Delsarte–Yudin bounds for 39 axes on ℝP² with the Gaussian core exp(−12r²)

N = 39 undirected axes in ℝ³ act as classical particles. Two at an angle θ have the distance r = sin θ. The energy E sums exp(−12r²) over all 741 pairs, and E₀ is its minimum.

Bounds are rounded outwards (lower ones down, upper ones up). Gaps come from the printed bounds, and shares of the gap are rounded so that they add up.

With t = cos²θ, a pair has f(t) = exp(12t − 12). The zonal polynomials of ℝP² are P₁ = (3t − 1)/2, P₂ = (35t² − 30t + 3)/8, P₃ = (231t³ − 315t² + 105t − 5)/16, P₄ = (6435t⁴ − 12012t³ + 6930t² − 1260t + 35)/128, P₅ = (46189t⁵ − 109395t⁴ + 90090t³ − 30030t² + 3465t − 63)/256, P₆ = (676039t⁶ − 1939938t⁵ + 2078505t⁴ − 1021020t³ + 225225t² − 18018t + 231)/1024, … By the addition theorem, each structure factor S_k = 1 + (2/39) Σ_pairs P_k(t) is a sum of squares. For h = Σ c_k P_k,
E = 760.5 c₀ − 19.5 h(1) + Σ_pairs (f − h) + 19.5 Σ_(k≥1) c_k S_k,
so E₀ ≥ 760.5 c₀ − 19.5 h(1) if h ≤ f and c₁, c₂, … ≥ 0.

Where should h touch f? The uniform moments are ⟨t^j⟩ = 1/3, 1/5, 1/7, 1/9, 1/11, 1/13, 1/15, 1/17, … If S₁ to S_m vanished, a particle's 38 partners would have Σ t^j = 39⟨t^j⟩ − 1 = 12, 34/5, 32/7, 10/3, 28/11, 2, 8/5, 22/17, … up to j = m. Rule m, the Gauss or Radau quadrature for these sums, puts w partners at each root t of a polynomial. As f's derivatives are nonnegative, its Hermite interpolant there is an h ≤ f. Each has c_k ≥ 0, and proves E₀ ≥ 19.5 Σ w f. The last column is the rule's own 1 + Σ w P_(m+1)(t), which no real configuration can make negative. All entries are calculated from the unrounded t and w.
m | polynomial | t (w) | f(t) | lower bound | S_(m+1)
1 | 19t − 6 | 6/19 (38) | 0.0002718 | 0.2 | −13
2 | t(30t − 17) | 0 (16.82), 17/30 (21.18) | 6.144×10⁻⁶, 0.005517 | 2.2 | −10
3 | 385t² − 310t + 29 | 0.108 (24.6), 0.697 (13.4) | 2.247×10⁻⁵, 0.02640 | 6.91 | −8.3
4 | t(609t² − 630t + 125) | 0 (10.65), 0.268 (17.98), 0.767 (9.37) | 6.144×10⁻⁶, 0.0001526, 0.06091 | 11.18 | −6.4
5 | 924t³ − 1155t² + 350t − 15 | 0.051 (17.3), 0.395 (13.5), 0.804 (7.19) | 1.135×10⁻⁵, 0.0007023, 0.09514 | 13.532 | −4.4
6 | t(1287t³ − 1848t² + 735t − 70) | 0 (7.47), 0.139 (13.79), 0.476 (10.61), 0.821 (6.13) | 6.144×10⁻⁶, 3.268×10⁻⁵, 0.001851, 0.1166 | 14.339 | −1.5
7 | 23595t⁴ − 36036t³ + 16170t² − 2100t + 35 | 0.019 (11.04), 0.186 (11.43), 0.498 (9.61), 0.824 (5.92) | 7.760×10⁻⁶, 5.710×10⁻⁵, 0.002420, 0.1211 | 14.4376 | 4.5
At m = 8, the rule has a root outside (0, 1). Rule 7 has S₉ = 5.4, S₁₀ = −5.2, S₁₁ = 2.5, S₁₂ = −0.50, S₁₃ = 1.2.

For an explicit h of degree 5, round the nodes to 0.05, 0.05, 0.4, 0.4, 0.8, 0.8 (doubled where h is tangent). Calculated unrounded and shown to 5 decimals, f's divided differences are
order 0: 0.00001, 0.00001, 0.00075, 0.00075, 0.09072, 0.09072
order 1: 0.00013, 0.0021, 0.00896, 0.22493, 1.08862
order 2: 0.00562, 0.01959, 0.53992, 2.15922
order 3: 0.03993, 0.69377, 4.04824
order 4: 0.87179, 4.47262
order 5: 4.8011
h = 0.00001 + 0.00013(t − 0.05) + 0.00562(t − 0.05)² + 0.03993(t − 0.05)²(t − 0.4) + 0.87179(t − 0.05)²(t − 0.4)² + 4.8011(t − 0.05)²(t − 0.4)²(t − 0.8)
= −0.00121 + 0.05663t − 0.82077t² + 3.87637t³ − 7.29007t⁴ + 4.8011t⁵
= 0.03374 + 0.14786 P₁ + 0.18516 P₂ + 0.14752 P₃ + 0.08118 P₄ + 0.02661 P₅.
Here f − h = (t − 0.05)²(t − 0.4)²(t − 0.8)² f⁽⁶⁾(ξ)/720 ≥ 0, h(1) = 0.6221 and E₀ ≥ 13.5.

Rule 7 violates S₁₀ ≥ 0. Linear programs go further, with h ≤ f proved in interval arithmetic.
degree | k > 7 held at S_k ≈ 0 | nearest shells t (w) with w ≥ 0.01, uncertified | lower bound | next S_k ≤ −0.002 (k ≤ 24) | seconds
10 | 10 | 0.223 (8.47), 0.505 (9.17), 0.825 (5.88) | 14.4481 | S₁₁ = −3.8 | 0.1
11 | 10, 11 | 0.322 (4.67), 0.518 (8.01), 0.825 (5.83) | 14.4585 | S₁₂ = −2.6 | 0.1
12 | 10, 11, 12 | 0.406 (5.44), 0.542 (5.71), 0.826 (5.77) | 14.4655 | S₁₃ = −1.2 | 0.1
13 | 10, 11, 12, 13 | 0.435 (6.35), 0.558 (4.33), 0.826 (5.75) | 14.4676 | S₁₆ = −0.83 | 0.1
24 | 10, 11, 12, 13, 19, 20, 24 | 0.437 (6.4), 0.559 (4.2), 0.826 (5.75) | 14.4677 | – | 0.2

The best of 1000 numerical descents has, numerically, the point group Th, 5 kinds of site (12 + 12 + 6 + 6 + 3) and the Delaunay coordinations 5 (×6), 6 (×33), with t from 0 to 0.842. Its verified energy gives 14.4677 ≤ E₀ ≤ 14.5319. Relative to the upper bound, the gap is 99% at degree 1, 85% at 2, 52% at 3, 23% at 4, 6.9% at 5, 1.3% at 6, 0.65% at 7, 0.58% at 10, 0.51% at 11, 0.46% at 12, 0.44% at 13 and 0.44% at 24.

Of the remaining gap of 0.0642, Σ (f − h) supplies 23.6% (all shares are uncertified, and from unrounded values). Here the trial's pairs are assigned to the relaxed optimum's nearest shell in t:
r | partners, relaxed | partners, trial | share of gap
0.417 | 5.75 | 5.85 | 22.2%
0.664 | 4.20 | 5.23 | 0.9%
0.750 | 6.40 | 5.69 | 0.2%
0.890 | 4.80 | 3.08 | under 0.1%
0.921 | 3.61 | 7.08 | under 0.1%
0.954 | 5.58 | 3.08 | 0.1%
0.995 | 4.95 | 2.62 | 0.2%
1.000 | 2.70 | 5.38 | under 0.1%
The S_k supply 76.4%, with 18.1% from those that the next table leaves out. Forbidding P_k at degree 24 adds the last column to the relative gap. A 0 means zero within the solvers' tolerance.
k | c_k | relaxed S_k | trial S_k | share of gap | loss
1 | 0.175 | 0 | 0 | 0% | 99%
2 | 0.224 | 0 | 0.00013 | 0.9% | 95%
5 | 0.0600 | 0 | 0.0065 | 11.9% | 18%
6 | 0.0217 | 0 | 0.042 | 28.0% | 5.6%
7 | 0.00471 | 0 | 0.11 | 15.5% | 0.45%
8 | 0 | 5.7 | 5.6 | 0% | 0
9 | 0 | 1.4 | 1.0 | 0% | 0
10 | 0.000658 | 0 | 0.099 | 2.0% | 0.13%

No slack term can exceed the gap, so a ground state has every r ≥ 0.19 (by interval bounds on the last f − h; the trial's least is 0.397) and S₁ ≤ 0.0642/(19.5c₁) ≤ 0.019.